A quantum dot of 19 unit cubes in three layers

Layer 1:
· · · ·
A B C ·
D E F ·
G H I ·

Layer 2:
· · J ·
K L M N
O P Q ·
· · R ·

Layer 3:
· · · ·
· · · ·
S · · ·
· · · ·

Layers are stacked along z, with x to the right and y up the page. Bound the lowest eigenvalue λ of the continuum −∇² in the union of A to S, with ψ = 0 on its surface. Where is the coarse lower bound's slack?

Bounds are rounded outwards (lower ones down, upper ones up). Gaps come from the printed bounds.

Enlarging the dot lowers λ, so the enclosing 4×4×3 box gives λ ≥ π²(1/16 + 1/16 + 1/9) ≥ 2.330. The ball of the same volume 19, with a radius just under 1.6554, lies lower too (Faber–Krahn), so λ ≥ π²/1.6554² ≥ 3.601. Along a wall-to-wall chord of length ℓ, the kinetic energy is at least π²/ℓ² per unit probability. Summed over the axis-parallel chords through a point, 1/ℓ² is 1/9 + 1/9 + 1/9 = 1/3 in D; 1/16 + 1/16 + 1/4 = 3/8 in M; 1/16 + 1/9 + 1/4 = 61/144 in Q; 1/9 + 1/9 + 1/4 = 17/36 in A, B, C, E, F, I and O; 1/16 + 1/4 + 1/4 = 9/16 in K and L; 1/9 + 1/4 + 1/4 = 11/18 in P; and no less in G, H, J, N, R and S. So λ ≥ π²/3 ≥ 3.289.

A plane section, which costs at least its own lowest level (certified separately), can replace two of the chords. Each cube then pays for its section and for the chord normal to it.

normal | sections and their lower bounds | a cheapest cube | λ ≥
x | CFIJMQR 3.49; ADGKOS 4.47; BEHLP 4.69; N 19.73 | M: 3.49 + π²/16 | 4.10
y | DEFOPQS 3.47; ABCKLMN 3.49; GHIR 9.35; J 19.73 | Q: 3.47 + π²/16 | 4.08
z | ABCDEFGHI 2.19; JKLMNOPQR 3.27; S 19.73 | D: 2.19 + π²/9 | 3.28

The inscribed 3×2×2 box ABCDEFKLMOPQ gives λ ≤ 11π²/18 ≤ 6.032. A better trial state mixes the normalized ground states of three boxes, each extended by zero: u₁ on ABCDEFKLMOPQ (3×2×2, level 6.032), u₂ on ABCDEFGHI (3×3×1, level 12.07) and u₃ on CFIMQR (1×3×2, level 13.44). Where they overlap, (∫uᵢuⱼ, ∫∇uᵢ·∇uⱼ) is (0.486, 2.27) for u₁u₂; (0.290, 1.36) for u₁u₃; (0.214, 1.01) for u₂u₃. These are rounded to the safe side, and ψ = 20u₁ + 2u₂ + u₃ has ∫ψ² ≥ 456.336 and ∫|∇ψ|² ≤ 2714.56, so λ ≤ 5.949.

Hersch's method gives each shared face its own number p, and adds p∫ψ² over that face to the energy on one side and −p∫ψ² on the other, which changes nothing in total. Each cube then separates into intervals with these Robin coefficients at their ends (∞ at walls), and λ is at least the lowest cube's level. The table gives each interval's two coefficients and its ground state, with rounded constants and coordinates measured within the cube, and adds up the exact levels, each rounded down.

cube | x ends: ground state | y | z | level ≥
A | (∞, −0.6): sin(1.05x) | (−0.2, ∞): sin(1.43(1−y)) | (∞, −0.1): sin(1.50z) | 1.10 + 2.05 + 2.26 = 5.41
B | (0.6, 0.4): cos(0.956x − 0.56) | (−0.1, ∞): sin(1.50(1−y)) | (∞, −0.1): sin(1.50z) | 0.91 + 2.26 + 2.26 = 5.43
C | (−0.4, ∞): sin(1.26(1−x)) | (−0.2, ∞): sin(1.43(1−y)) | (∞, −0.3): sin(1.35z) | 1.59 + 2.05 + 1.82 = 5.46
D | (∞, −0.7): sin(0.921x) | (2.4, 0.2): sin(1.25y + 0.48) | (∞, 0.3): sin(1.74z) | 0.84 + 1.56 + 3.03 = 5.43
E | (0.7, 0.4): cos(0.995x − 0.61) | (2.2, 0.1): sin(1.17y + 0.49) | (∞, 0.3): sin(1.74z) | 0.99 + 1.36 + 3.03 = 5.38
F | (−0.4, ∞): sin(1.26(1−x)) | (1.4, 0.2): cos(1.09y − 0.91) | (∞, 0.1): sin(1.63z) | 1.59 + 1.18 + 2.66 = 5.43
G | (∞, −0.6): sin(1.05x) | (∞, −2.4): sinh(2.36y) | (∞, ∞): sin(πz) | 1.10 − 5.56 + 9.86 = 5.40
H | (0.6, −0.2): cos(0.497x − 0.88) | (∞, −2.2): sinh(2.14y) | (∞, ∞): sin(πz) | 0.24 − 4.58 + 9.86 = 5.52
I | (0.2, ∞): sin(1.69(1−x)) | (∞, −1.4): sinh(1.14y) | (∞, 0.9): sin(1.99z) | 2.85 − 1.31 + 3.97 = 5.51
J | (∞, ∞): sin(πx) | (−3.7, ∞): sinh(3.70(1−y)) | (∞, ∞): sin(πz) | 9.86 − 13.66 + 9.86 = 6.06
K | (∞, −0.6): sin(1.05x) | (−0.3, ∞): sin(1.35(1−y)) | (0.1, ∞): sin(1.63(1−z)) | 1.10 + 1.82 + 2.66 = 5.58
L | (0.6, 0.4): cos(0.956x − 0.56) | (−0.3, ∞): sin(1.35(1−y)) | (0.1, ∞): sin(1.63(1−z)) | 0.91 + 1.82 + 2.66 = 5.39
M | (−0.4, 3.7): sin(0.916(1−x) + 0.24) | (0, 3.7): cos(1.25y) | (0.3, ∞): sin(1.74(1−z)) | 0.83 + 1.55 + 3.03 = 5.41
N | (−3.7, ∞): sinh(3.70(1−x)) | (∞, ∞): sin(πy) | (∞, ∞): sin(πz) | −13.66 + 9.86 + 9.86 = 6.06
O | (∞, −0.5): sin(1.17x) | (∞, 0.3): sin(1.74y) | (−0.3, 3.7): sin(1.02(1−z) + 0.27) | 1.35 + 3.03 + 1.03 = 5.41
P | (0.5, 0.2): cos(0.802x − 0.56) | (∞, 0.3): sin(1.74y) | (−0.3, ∞): sin(1.35(1−z)) | 0.64 + 3.03 + 1.82 = 5.49
Q | (−0.2, ∞): sin(1.43(1−x)) | (2.2, 0): cos(1.11(1−y)) | (−0.1, ∞): sin(1.50(1−z)) | 2.05 + 1.22 + 2.26 = 5.53
R | (∞, ∞): sin(πx) | (∞, −2.2): sinh(2.14y) | (−0.9, ∞): sin(0.542(1−z)) | 9.86 − 4.58 + 0.29 = 5.57
S | (∞, ∞): sin(πx) | (∞, ∞): sin(πy) | (−3.7, ∞): sinh(3.70(1−z)) | 9.86 + 9.86 − 13.66 = 6.06

Hence λ ≥ 5.38, set by E, which beats the planes' 4.10. Subdividing tightens this. Each row below uses the optimal p on its grid for the lower bound, and Rayleigh–Ritz with piecewise triquadratic functions for the upper one. Graded parts grow as 1:3:5 from both ends.

parts per side | numbers p | functions | lower | upper | gap/upper | time
1 | 30 | 65 | 5.45 | 5.76 | 5.4% | 10 ms
2 equal | 348 | 827 | 5.52 | 5.69 | 3.0% | 50 ms
4 equal | 3216 | 8087 | 5.593 | 5.668 | 1.3% | 0.8 s
4 graded | 3216 | 8087 | 5.613 | 5.663 | 0.88% | 0.9 s
6 graded | 11340 | 29075 | 5.634 | 5.660 | 0.46% | 9.9 s

With undivided cubes, the best p makes all 19 levels equal, and their Lagrange multipliers act as probabilities. On the best trial state the 19 inequalities have a total slack of 5.660 − 5.45 ≈ 0.21. The shares, uncertified, are:

cube | multiplier | trial probability | slack
E | 18.3% | 17.6% | 29.0%
P | 14.5% | 14.6% | 5.9%
B | 11.4% | 12.8% | 0.3%
L | 11.9% | 12.7% | 1.1%
F | 7.3% | 6.9% | 5.0%
Q | 6.6% | 6.2% | 11.1%
M | 5.7% | 5.3% | 16.2%
D | 5.1% | 5.2% | 8.1%
C | 4.4% | 4.7% | 1.3%
O | 4.7% | 4.6% | 7.8%
A | 3.4% | 3.9% | 0.1%
K | 3.6% | 3.9% | 0.5%
H | 1.2% | 0.7% | 4.4%
I | 0.9% | 0.5% | 3.3%
R | 0.4% | 0.2% | 2.2%
G | 0.3% | 0.2% | 1.0%
J | 0.1% | <0.1% | 1.0%
N | 0.1% | <0.1% | 0.8%
S | 0.1% | <0.1% | 0.9%